The magnetization curve of a spin-½ Heisenberg strip with four sites, one square and two pentagons per cell

Each cell n ∈ ℤ has spins aₙ, bₙ, cₙ and dₙ of length ½ (ħ = 1), and

H = H₀ − h Sᶻ_total, with H₀ = Σₙ [2 (aₙ·bₙ + aₙ·cₙ + cₙ·aₙ₊₁ + dₙ·aₙ₊₁) + bₙ·dₙ + bₙ·bₙ₊₁].

Bound M, the ground state's Sᶻ per cell, for h ≥ 0.

Bounds on energies, M and h are rounded outwards (lower ones down, upper ones up). Widths come from the printed bounds.

Let e(h) be the ground-state energy per cell. At h = 4.5, the translates of

K = 1.25 a₁·b₁ + 0.75 a₂·b₂ + 2 a₁·c₁ + 2 c₁·a₂ + b₁·d₁ + b₁·b₂ + 2 d₁·a₂ − 1.75 aᶻ₁ − 2.75 aᶻ₂ − 3 bᶻ₁ − 1.5 bᶻ₂ − 4.5 cᶻ₁ − 4.5 dᶻ₁

add up to H. The lowest sectors of K begin at −5.794 for total Sᶻ = 0 (20 states), −7.117 for 1 (15), −7.1194 for 2 (6) and −6.5 for 3 (1). So e(4.5) ≥ −7.120.

Below, L ≤ e comes in the same way from clusters of up to ten spins, with the best added operator that cancels between translates. These are separate certificates, which are not printed, and L(4.5) = −7.0803 improves on the bound from K. A matrix-product state with ⟨H₀⟩ ≤ ε and magnetization m (both rounded safely) gives e ≤ U = ε − hm, rounded up. Reversing all spins shows that M ≥ 0 for h > 0. A ground state at h is a trial state at h′, so (h′ − h)M ≤ U(h) − L(h′), and the best h′ on each side gives the last column. A cluster certificate proves M = 2 for h > 5.562.

h | ε | m | U | L | proved M
0 | −3.1689 | 0.0169 | −3.1689 | −3.249 | within ±0.65
0.5 | −3.1455 | 0.558 | −3.4245 | −3.501 | 0.35 to 0.71
1 | −3.0682 | 0.6595 | −3.7277 | −3.809 | 0.47 to 0.82
1.5 | −2.851 | 0.8286 | −4.0939 | −4.133 | 0.59 to 0.97
2 | −2.5774 | 1 | −4.5774 | −4.5786 | 0.88 to 1.01
2.5 | −2.5774 | 1 | −5.0774 | −5.0786 | 0.9976 to 1.0012
3 | −2.5774 | 1 | −5.5774 | −5.5786 | 0.9988 to 1.0018
3.5 | −2.5774 | 1 | −6.0774 | −6.0788 | 0.9992 to 1.0029
4 | −2.5774 | 1 | −6.5774 | −6.5792 | 0.9994 to 1.0058
4.5 | −2.5774 | 1 | −7.0774 | −7.0803 | 0.99 to 1.31
5 | −0.514 | 1.4389 | −7.7085 | −7.732 | 1.25 to 1.63
5.5 | 1.4724 | 1.8145 | −8.5073 | −8.523 | 1.55 to 1.99
6 | 2.5 | 2 | −9.5 | −9.5 | 2

The trial energy −2.5774 − h exceeds L(2) by at most 0.0012 and L(4.5) by at most 0.0029, so 1 − 0.0012/(h − 2) ≤ M ≤ 1 + 0.0029/(4.5 − h) in between. For 2.625 ≤ h ≤ 3.875, this keeps M within 0.9980 to 1.0047, where 1 is 1/2 of saturation. The trial state at h = 2 has, averaged over n, ⟨aᶻₙ⟩ = −0.259, ⟨bᶻₙ⟩ = 0.388, ⟨cᶻₙ⟩ = 0.436, ⟨dᶻₙ⟩ = 0.435, ⟨aₙ·bₙ⟩ = −0.470, ⟨aₙ·cₙ⟩ = −0.289, ⟨cₙ·aₙ₊₁⟩ = −0.289, ⟨bₙ·dₙ⟩ = 0.152, ⟨bₙ·bₙ₊₁⟩ = 0.131 and ⟨dₙ·aₙ₊₁⟩ = −0.382.

At h = 3.5, the rows 2 and 4.5 give (−4.5786 + 6.0774)/1.5 ≤ M ≤ (−6.0774 + 7.0803)/1. That interval depends on the cluster (a run of sites in the order a₁, b₁, c₁, d₁, a₂, …) as follows. The row a₁…b₂ beats the −7.120 of K on the same cluster, because K has only simple weights and no other added operator.

best of up to three clusters of each length, by the sum of both L | L(2) | L(4.5) | M(3.5) | width, as a part of saturation | time
a₁…b₂ | −4.796 | −7.119 | 0.85 to 1.05 | 10% | 0.1 s
a₁…c₂ | −4.604 | −7.103 | 0.982 to 1.026 | 2.2% | 0.2 s
a₁…d₂ | −4.595 | −7.098 | 0.988 to 1.021 | 1.7% | 0.5 s
b₁…b₃ | −4.5809 | −7.0831 | 0.9976 to 1.0057 | 0.41% | 1 s
first table (up to 10 spins) | −4.5786 | −7.0803 | 0.9992 to 1.0029 | 0.19% | 9 s

The rounded table can't prove an exactly flat plateau, but it limits how wide one can be. A state of magnetization M has ⟨H₀⟩ ≥ L + hM for every row of the first table. To be a ground state it must lie at or below every trial energy, which is possible only between the fields listed here for chosen values of M.

M | ⟨H₀⟩ ≥ | lowest h | highest h
0 | −3.249 | 0 | (−3.1455 + 3.249)/0.558 ≤ 0.19
1 | −2.5786 | (−2.5786 + 2.851)/(1 − 0.8286) ≥ 1.58 | (−0.514 + 2.5786)/(1.4389 − 1) ≤ 4.71